Temple's inequality for a Coulomb-plus-quadratic potential in three dimensions

(a) A particle in three dimensions has H = −∇² + V with V = r²/2 − 10/r (ħ²/2m = 1). E₀ is its lowest energy. Enclose E₀ from the mean and variance of H in simple states, with a proved bound on the next level.
(b) E₀ is its lowest energy with angular momentum ℓ = 3. The rest is as in (a).

Bounds are rounded outwards (lower ones down, upper ones up), and ρ is rounded down. Gaps and percentages come from the rounded numbers as printed.

(a) The ground state has no node, so work among radial states. Here ∇²ψ = ψ″ + 2ψ′/r, with weight r².

Let E₁ be the next level in this sector. The Coulomb potential V₀ = −10/r has levels eₙ = −25/(n + 1)². Since
  V − V₀ = r²/2 ≥ 0
min–max gives E₁ ≥ −25/4.

If E₁ ≥ ρ, then (H − E₀)(H − ρ) ≥ 0, so a state of mean energy η < ρ and variance σ² gives Temple's bounds η − σ²/(ρ − η) ≤ E₀ ≤ η. Take ρ = −25/4.

For ψ = φ = e^(−5r), (H + 25)ψ = (r²/2)φ. Averaging over the normalized φ², ⟨rⁿ⁺¹⟩/⟨rⁿ⟩ = (n + 3)/10, so ⟨r²⟩ = 3/25 and ⟨r⁴⟩ = 9/250. Then
  (ψ, (H + 25)ψ) = ⟨r²/2⟩ = 3/50
  ‖(H + 25)ψ‖² = ⟨r⁴/4⟩ = 9/1000
so η = −25 + 3/50 = −1247/50 and σ² = 9/1000 − (3/50)² = 27/5000. Thus E₀ ≥ −1247/50 − (27/5000)/(−25/4 + 1247/50) = −77689/3115 > −24.940289.

So −24.940289 ≤ E₀ ≤ −24.940000, a gap of 0.0012% of the kinetic energy (25.1). Numerically (uncertified) E₀ ≈ −24.9402538. On the same scale the lower bound misses it by 0.00014%, and the upper by 0.0010%. By Eckart's inequality this state has a squared overlap of at least (ρ − η)/(ρ − E₀) ≥ (1869/100)/(−25/4 + 24.940289) ≥ 0.999984 with the true one.

(b) Writing ψ = r³Yf(r), with Y a spherical harmonic, makes f a radial function in 9 dimensions, with ∇²f = f″ + 8f′/r and weight r⁸.

The isotonic potential V₀ = 49r²/100 − 33/(4r²) has levels eₙ = (7/10)(4n + 6). Since
  r²(V − V₀ + 100/33) = r⁴/100 + 100r²/33 − 10r + 33/4 = (100/33)(r − 33/20)² + r⁴/100 ≥ 0
min–max gives E₁ ≥ 7 − 100/33 = 131/33.

Take ρ = 39/10.

For f = φ = e^(−9r/4), (H + 81/16)f = (r²/2 + 8/r)φ. Averaging over the normalized φ², ⟨rⁿ⁺¹⟩/⟨rⁿ⟩ = 2(n + 9)/9, so ⟨1/r²⟩ = 81/224, ⟨1/r⟩ = 9/16, ⟨r⟩ = 2, ⟨r²⟩ = 40/9 and ⟨r⁴⟩ = 7040/243. Then
  (f, (H + 81/16)f) = ⟨r²/2 + 8/r⟩ = 20/9 + 9/2 = 121/18
  ‖(H + 81/16)f‖² = ⟨r⁴/4 + 8r + 64/r²⟩ = 1760/243 + 16 + 162/7 = 78902/1701
so η = −81/16 + 121/18 = 239/144 and σ² = 78902/1701 − (121/18)² = 8147/6804. Thus E₀ ≥ 239/144 − (8147/6804)/(39/10 − 239/144) > 1.12.

So 1.12 ≤ E₀ ≤ 1.66, a gap of 11% of the kinetic energy (4.85). Numerically (uncertified) E₀ ≈ 1.518. On the same scale the lower bound misses it by 8.2%, and the upper by 2.9%. By Eckart's inequality this state has a squared overlap of at least (ρ − η)/(ρ − E₀) ≥ (1613/720)/(39/10 − 1.12) ≥ 0.8 with the true one.